Which solvable potential comes closest to a sum of two powers?

In the continuum in three dimensions, H = −∇² + V(r) (ħ = 1, mass ½), with V(r) = √r − 1/r. With n radial nodes, bound the levels (n = 0, ℓ = 3), (n = 1, ℓ = 2), (n = 3, ℓ = 0) and (n = 2, ℓ = 3) by pointwise comparison with solvable potentials. Errors, in brackets, are relative to the kinetic energy.

Bounds are rounded outwards (lower ones down, upper ones up). Errors and the gap come from the printed numbers.

Let U be V plus the centrifugal term. If U − W ≥ c everywhere, min–max puts each level above c plus W's level, and U − W ≤ c puts it below. Each c is proved in interval arithmetic, for rounded parameters. Only some of the forms tried are listed. On each side the last is the best, leaving aside any that barely improves on a simpler one. Errors are measured from the middle of the node count's interval.

For n = 0, ℓ = 3, U = √r − 1/r + 12/r², and a validated node count gives 2.75808 < E < 2.75809, with a kinetic energy near 0.674.
- The Coulomb form, W = s(s − 1)/r² − b/r, has the level −b²/(2n + 2s)². With s = 4 and b = 6.45: W = 12/r² − 6.45/r and U − W ≥ 3.3258, tightest at r ≈ 4.9. Adding −(6.45/8)² ≈ −0.6500 gives E ≥ 2.675 (12%).
- The Pöschl–Teller form, W = α²s(s − 1)/sinh²(αr) − α²b(b + 1) sech²(αr), has the level −α²(b − s − 2n)² if b > s + 2n. With α = 0.14, s = 3.53 and b = 9.61: W = 0.17504564/sinh²(0.14r) − 1.99845716 sech²(0.14r) and U − W ≥ 3.47719, tightest at r ≈ 3.4 and 6.3. Adding −(0.14·6.08)² ≈ −0.72454 gives E ≥ 2.7526 (0.81%).
- From below, the search found no gain from moving s away from 4 in the Coulomb form.
- The oscillator form, W = s(s − 1)/r² + b²r², has the level b(4n + 2s + 1). With s = 4 and b = 0.15: W = 12/r² + 0.0225r² and U − W ≤ 1.4828, tightest at r ≈ 5.5. Adding 0.15·9 ≈ 1.3500 gives E ≤ 2.833 (11%).
- The trigonometric Rosen–Morse form, W = s(s − 1)α²/sin²(αr) − bα cot(αr), has the level −b²/(2n + 2s)² + α²(n + s)² inside a wall at π/α. With α = 0.16, s = 4.92 and b = 7.44: W = 0.49373184/sin²(0.16r) − 1.1904 cot(0.16r) and U − W ≤ 2.71473, tightest at r ≈ 3.8 and 6.8. Adding 0.7872² − (7.44/9.84)² ≈ 0.04800 gives E ≤ 2.7628 (0.70%).
- From above, the search found no gain from moving s away from 4 in the oscillator form.
The gap is 1.5%. This is how far the two best curves lie from U:
r | 2.7 | 3.8 | 5.2 | 6.8 | 8.6
probability inside r | 2% | 14% | 49% | 84% | 98%
Pöschl–Teller, below | 0.0114 | 0.0014 | 0.0027 | 0.0010 | 0.0308
trigonometric Rosen–Morse, above | 0.0304 | 0.0001 | 0.0020 | 7×10⁻⁶ | 0.0143

For n = 1, ℓ = 2, U = √r − 1/r + 6/r², and a validated node count gives 2.9210 < E < 2.9211, with a kinetic energy near 0.708.
- Coulomb, with s = 3 and b = 6.47: W = 6/r² − 6.47/r and U − W ≥ 3.3298, tightest at r ≈ 4.9. Adding −(6.47/8)² ≈ −0.6541 gives E ≥ 2.675 (35%).
- Pöschl–Teller, with α = 0.14, s = 2.52 and b = 10.2: W = 0.07507584/sinh²(0.14r) − 2.239104 sech²(0.14r) and U − W ≥ 3.5346, tightest at r ≈ 7.6. Adding −(0.14·5.68)² ≈ −0.6323 gives E ≥ 2.902 (2.7%).
- Oscillator, with s = 3 and b = 0.13: W = 6/r² + 0.0169r² and U − W ≤ 1.6817, tightest at r ≈ 6.5. Adding 0.13·11 ≈ 1.4300 gives E ≤ 3.112 (27%).
- Trigonometric Rosen–Morse, with α = 0.17, s = 3.86 and b = 6.48: W = 0.31904444/sin²(0.17r) − 1.1016 cot(0.17r) and U − W ≤ 2.6997, tightest at r ≈ 2.6 and 7.8. Adding 0.8262² − (6.48/9.72)² ≈ 0.2382 gives E ≤ 2.938 (2.4%).

For n = 3, ℓ = 0, U = √r − 1/r, and a validated node count gives 3.2231 < E < 3.2232, with a kinetic energy near 0.787.
- Coulomb, with s = 1 and b = 6.52: W = −6.52/r and U − W ≥ 3.34, tightest at r ≈ 5.0. Adding −(6.52/8)² ≈ −0.6642 gives E ≥ 2.675 (70%).
- Pöschl–Teller, with α = 0.2, s = 0.62 and b = 9.11: W = −0.009424/sinh²(0.2r) − 3.684084 sech²(0.2r) and U − W ≥ 3.2577, tightest at r ≈ 0.42 and 8.2. Adding −(0.2·2.49)² ≈ −0.2480 gives E ≥ 3.009 (27%).
- Oscillator, with s = 1 and b = 0.104: W = 0.010816r² and U − W ≤ 2.0165, tightest at r ≈ 8.5. Adding 0.104·15 ≈ 1.5600 gives E ≤ 3.577 (45%).
- Trigonometric Rosen–Morse, with α = 0.2, s = 1.69 and b = 3.89: W = 0.046644/sin²(0.2r) − 0.778 cot(0.2r) and U − W ≤ 2.6598, tightest at r ≈ 0.94 and 9.3. Adding 0.938² − (3.89/9.38)² ≈ 0.7079 gives E ≤ 3.368 (18%).

For n = 2, ℓ = 3, U = √r − 1/r + 12/r², and a validated node count gives 3.5599 < E < 3.5600, with a kinetic energy near 0.800.
- Coulomb, with s = 4 and b = 10.3: W = 12/r² − 10.3/r and U − W ≥ 3.9743, tightest at r ≈ 7.0. Adding −(10.3/12)² ≈ −0.7367 gives E ≥ 3.237 (40%).
- Pöschl–Teller, with α = 0.098, s = 3.39 and b = 16: W = 0.0778125684/sinh²(0.098r) − 2.612288 sech²(0.098r) and U − W ≥ 4.2504, tightest at r ≈ 11. Adding −(0.098·8.61)² ≈ −0.7120 gives E ≥ 3.538 (2.7%).
- Oscillator, with s = 4 and b = 0.0966: W = 12/r² + 0.00933156r² and U − W ≤ 2.1351, tightest at r ≈ 9.3. Adding 0.0966·17 ≈ 1.6422 gives E ≤ 3.778 (27%).
- Trigonometric Rosen–Morse, with α = 0.13, s = 5.14 and b = 9.11: W = 0.35962524/sin²(0.13r) − 1.1843 cot(0.13r) and U − W ≤ 3.1268, tightest at r ≈ 3.2 and 11. Adding 0.9282² − (9.11/14.28)² ≈ 0.4546 gives E ≤ 3.582 (2.8%).

By these comparisons, the step from (n = 0, ℓ = 3) up to (n = 1, ℓ = 2) is between 0.139 and 0.186, which proves their order.